Delsarte–Yudin bounds for 64 axes on ℝP⁶ with the Riesz repulsion 1/r⁵

N = 64 undirected axes in ℝ⁷ act as classical particles. Two at an angle θ have the distance r = sin θ. The energy E sums 1/r⁵ over all 2016 pairs, and E₀ is its minimum.

Bounds are rounded outwards (lower ones down, upper ones up). Gaps come from the printed bounds.

With t = cos²θ, a pair has f(t) = 1/(1 − t)^(5/2). The zonal polynomials of ℝP⁶ are P₁ = (7t − 1)/6, P₂ = (33t² − 18t + 1)/16, P₃ = (143t³ − 143t² + 33t − 1)/32, P₄ = (4199t⁴ − 6188t³ + 2730t² − 364t + 7)/384, … By the addition theorem, each structure factor S_k = 1 + (1/32) Σ_pairs P_k(t) is a sum of squares. For h = Σ c_k P_k,
E = 2048 c₀ − 32 h(1) + Σ_pairs (f − h) + 32 Σ_(k≥1) c_k S_k,
so E₀ ≥ 2048 c₀ − 32 h(1) if h ≤ f and c₁, c₂, … ≥ 0.

Where should h touch f? The uniform moments are ⟨t^j⟩ = 1/7, 1/21, 5/231, … If S₁ to S_m vanished, a particle's 63 partners would have Σ t^j = 64⟨t^j⟩ − 1 = 57/7, 43/21, 89/231, … up to j = m. Rule m, the Gauss or Radau quadrature for these sums, puts w partners at each root t of a polynomial. As f's derivatives are nonnegative, its Hermite interpolant there is an h ≤ f. Each has c_k ≥ 0, and proves E₀ ≥ 32 Σ w f. The last column is the rule's own 1 + Σ w P_(m+1)(t), which no real configuration can make negative. All entries are calculated from the unrounded t and w.
m | polynomial | t (w) | f(t) | lower bound | S_(m+1)
1 | 147t − 19 | 0.129 (63) | 1.413 | 2849 | −2.1
2 | t(171t − 43) | 0 (30.62), 0.251 (32.38) | 1.000, 2.063 | 3117.34 | 0.58
At m = 3, 297t² − 36t − 5 has a root outside (0, 1). Rule 2 has S₄ = 2.1, S₅ = 0.11, S₆ = 1.4, S₇ = 1.0, S₈ = 0.94, and nothing negative up to k = 14, so by duality those degrees add nothing.

For an explicit h of degree 2, round the nodes to 0, 0.25, 0.25 (doubled where h is tangent). Calculated unrounded and shown to 5 decimals, f's divided differences are
order 0: 1, 2.0528, 2.0528
order 1: 4.2112, 6.84267
order 2: 10.52586
h = 1 + 4.2112t + 10.52586t(t − 0.25)
= 1 + 1.57974t + 10.52586t²
= 1.72691 + 6.27524 P₁ + 5.10345 P₂.
Here f − h = t(t − 0.25)² f⁽³⁾(ξ)/6 ≥ 0, h(1) = 13.1056 and E₀ ≥ 3117.3.

The best of 1000 numerical descents has, numerically, 3 kinds of site (36 + 27 + 1). Its pairs lie at t = 0 (×846), 0.002 (×135), 0.229 (×216), 1/4 (×360), 0.261 (×432), 0.305 (×27), where f = 1.000, 1.004, 1.918, 2.053, 2.127, 2.486 (at the unrounded t). Its verified energy gives 3117.34 ≤ E₀ ≤ 3120.78. Random positions average 5938, so the correlation energy (the amount that the upper bound saves) is 2817. Relative to the correlation energy, the gap is 9.6% at degree 1 and 0.12% at 2.

Of the remaining gap of 3.44, Σ (f − h) supplies 44.2% (all shares are uncertified, and from unrounded values). Here the trial's pairs are assigned to the relaxed optimum's nearest shell in t:
r | partners, relaxed | partners, trial | share of gap
0.865 | 32.4 | 32.34 | 37.8%
1.000 | 30.6 | 30.66 | 6.4%
The S_k supply 55.8%. Forbidding P_k at degree 2 adds the last column to the relative gap. A 0 means zero within the solvers' tolerance.
k | c_k | relaxed S_k | trial S_k | share of gap | loss
1 | 6.29 | 0 | 0.00021 | 1.3% | 39%
2 | 5.13 | 0 | 0.011 | 54.5% | 9.5%

No slack term can exceed the gap, so a ground state has every r ≥ 0.64 (by interval bounds on the last f − h; the trial's least is 0.833) and S₁ ≤ 3.44/(32c₁) ≤ 0.018.